Ground-state conditions on ⟨ZZ⟩ for the mixed-field Ising antiferromagnet on the ruby lattice with centred hexagons, J = (1, 1, 1), g = 1.2, h = 1.5

Spins 1/2 with Pauli matrices X, Y, Z sit on the infinite ruby lattice with centred hexagons. Its 2D cell has seven sites (A, B1 to B6), and B5(0,1) is B5 shifted by (0,1) cells. Each cell's 18 bonds form three symmetry classes:
class 1, J₁ = 1: B1–B2, B1–B3, B2–B3, B4–B5, B4–B6, B5–B6 (making triangles)
class 2, J₂ = 1: B1–B4, B1–B5(0,1), B2–B4(1,0), B2–B6(0,1), B3–B5(1,0), B3–B6 (making hexagons)
class 3, J₃ = 1: A–B1, A–B2(−1,0), A–B3(−1,1), A–B4, A–B5(0,1), A–B6(−1,1) (spokes, making six-arm stars)
H = Σ J ZᵢZⱼ − h Σ Xᵢ − g Σ Zᵢ counts each bond once, with g = 1.2 and h = 1.5. Bound z₁, the mean of ⟨ZZ⟩ over the class-1 bonds, from both sides, for every periodic state that has the least energy per site, e.

Bounds and ranges are rounded outwards (lower ends down, upper ends up), and a tiny safety margin can shift even round values. Widths and percentages come from the printed numbers.

Let z₁, z₂, z₃ be the means of ⟨ZZ⟩ over each class, x(A), x(B) those of ⟨X⟩ over each letter's sites and m(A), m(B) those of ⟨Z⟩ over each letter's sites. Then e = (6/7)z₁ + (6/7)z₂ + (6/7)z₃ − (3/14)x(A) − (9/7)x(B) − (6/35)m(A) − (36/35)m(B). A ground state is stationary, ⟨[H, O]⟩ = 0 for any local O. It is also stable, ⟨P†[H, P]⟩ ≥ 0, as no local operator P can lower its energy (Bratteli–Kishimoto–Robinson). Both conditions are linear in the state, so they survive averaging over symmetries.

Call B1 site 0 and its neighbours B2, B3, B4, B5(0,1), A sites 1 to 5. Then
  [H, Z₀]/2i = 1.5 Y₀
  [H, Y₀]/2i = 1.2 X₀ − 1.5 Z₀ − X₀Z₁ − X₀Z₂ − X₀Z₃ − X₀Z₄ − X₀Z₅
For P = aZ₀ + ibY₀, stability reads a²(1.5 x(B)) + 2ab(1.5) + b²(1.2 m(B) + 1.5 x(B) − 2z₁ − 2z₂ − z₃) ≥ 0 for all real a and b. In particular a = ±b gives 3x(B) + 1.2 m(B) − 2z₁ − 2z₂ − z₃ + 3 ≥ 0 and 3x(B) + 1.2 m(B) − 2z₁ − 2z₂ − z₃ − 3 ≥ 0.
Stationarity of Y₀Z₁, with equivalent strings merged, is
  −x(B) + 1.2 ⟨X₀Z₁⟩ + 1.5 ⟨Y₀Y₁⟩ − 1.5 z₁ − ⟨X₀Z₁Z₂⟩ − ⟨X₀Z₁Z₃⟩ − ⟨X₀Z₁Z₄⟩ − ⟨X₀Z₁Z₅⟩ = 0.

Any state bounds e from above. These repeat a unit along the given cell vectors, perhaps with commuting or disjoint gates on top, so that interval arithmetic can evaluate them on the infinite lattice.
optimized unit | repeated by | e ≤
21 unentangled spins | (1,1) (1,−2) | −1.8375
21 spins with 54 commuting gates exp(−iθSᶻSᶻ), one a bond, in local axes | (1,1) (1,−2) | −1.9050
one 14-site and one 7-site cluster | (1,1) (1,−2) | −1.8959
one 14-site and one 7-site cluster joined by three 4-site and three 3-site gates | (1,1) (1,−2) | −1.9207

The matrix ⟨P†Q⟩ over any list of operators is positive semidefinite in every state. A ground state averaged over symmetries keeps its energy, so entries can be equated under translations and 12 point operations, and many vanish or coincide by spin symmetries and time reversal. Optimizing over the remaining entries, or moments, is a semidefinite program, whose dual certificate is verified in interval arithmetic. Lists are centred on A and B1, with 1 included, and reach is the sum of an operator's sites' distances from the centre, in bonds. This positivity uses X, Y, Z to reach 2 (57+51); H's own bond strings to reach 4 (36+32); other Pauli strings on bonds to reach 2 (96+64). Stability uses X, Y, Z to reach 1 (21+18); bond strings to reach 1 (54+45). The equations come from those short products O of two listed operators whose commutator needs no new moment. Each row minimizes and maximizes z₁, and also e where no trial energy is assumed.
row | constraints | moments | equations | z₁ | width, of the possible 2 | e | seconds for z₁
1 | positivity, and e at most the unentangled state's | 1235 | 0 | −0.334 to 0.016 | 18% | ≥ −1.9676 | 3
2 | positivity, and e at most the best trial state's | 1235 | 0 | −0.323 to −0.116 | 10% | ≥ −1.9676 | 3
3 | positivity and stationarity, with no trial state | 1235 | 54 | −0.334 to 0.943 | 64% | −1.9658 to 3.9492 | 2
4 | row 3, and stability for P on one site | 1235 | 54 | −0.307 to 0.040 | 17% | −1.9658 to −1.6266 | 5
5 | row 3, and stability for sums of one-site operators | 1235 | 54 | −0.301 to −0.056 | 12% | −1.9658 to −1.7425 | 4
6 | row 5, with bond strings in those sums | 1444 | 106 | −0.285 to −0.127 | 7.9% | −1.9655 to −1.8386 | 8
7 | row 6 without stationarity | 1444 | 0 | −0.295 to −0.104 | 9.6% | −1.9675 to −1.8191 | 5
8 | row 6, and e at most the best trial state's | 1444 | 106 | −0.285 to −0.171 | 5.7% | ≥ −1.9655 | 5
9 | row 8 with longer lists | 3553 | 407 | −0.284 to −0.172 | 5.6% | ≥ −1.9638 | 53

Row 9 takes H's own bond strings to reach 5 (60+56) for positivity and X, Y, Z to reach 2 (57+51) for stability. The trial energy alone (row 2) leaves a window of 0.207, stability and stationarity alone (row 6) leave 0.158, and together (row 8) they leave 0.114. With no wavefunction at all, the conditions prove e ≤ −1.8386, which beats the unentangled state but not the best one.

The rows' certificates aren't printed. Row 9 gives the best lower bound on e, and a trial state the best upper one. So −1.9638 ≤ e ≤ −1.9207, which is 0.0832 to 0.1263 below the unentangled state's −1.8375. Diagonalizing 14 sites with periods (1,0) (1,−2) gives an uncertified −1.9068, which the upper bound rules out for the infinite lattice.
The result is −0.284 ≤ z₁ ≤ −0.172, from row 9. The unentangled state has −0.249, and the best trial state has −0.235. Row 8 also bounds other symmetry-averaged means:
mean | proved range
z₂ | −0.587 to −0.209
z₃ | −0.202 to −0.042
x(A) | 0.739 to 0.927
ZZ on A–B2 (2 steps apart) | −0.034 to 0.155
ZZ on A–A(1,0) (3 steps apart) | −0.278 to 0.310
ZZ on A–B1(0,1) (3 steps apart) | −0.210 to 0.213

At other fields, row 6 needs no trial state to give:
h | z₁ | e | width of e's range, relative to its lower end
0.5 | −0.333 to 0.048 | −1.3866 to −0.8791 | 37%
1 | −0.320 to −0.095 | −1.6316 to −1.3693 | 16%
2 | −0.222 to −0.123 | −2.3650 to −2.3059 | 2.5%
2.5 | −0.161 to −0.113 | −2.8059 to −2.7767 | 1.0%
3.5 | −0.105 to −0.092 | −3.7384 to −3.7291 | 0.25%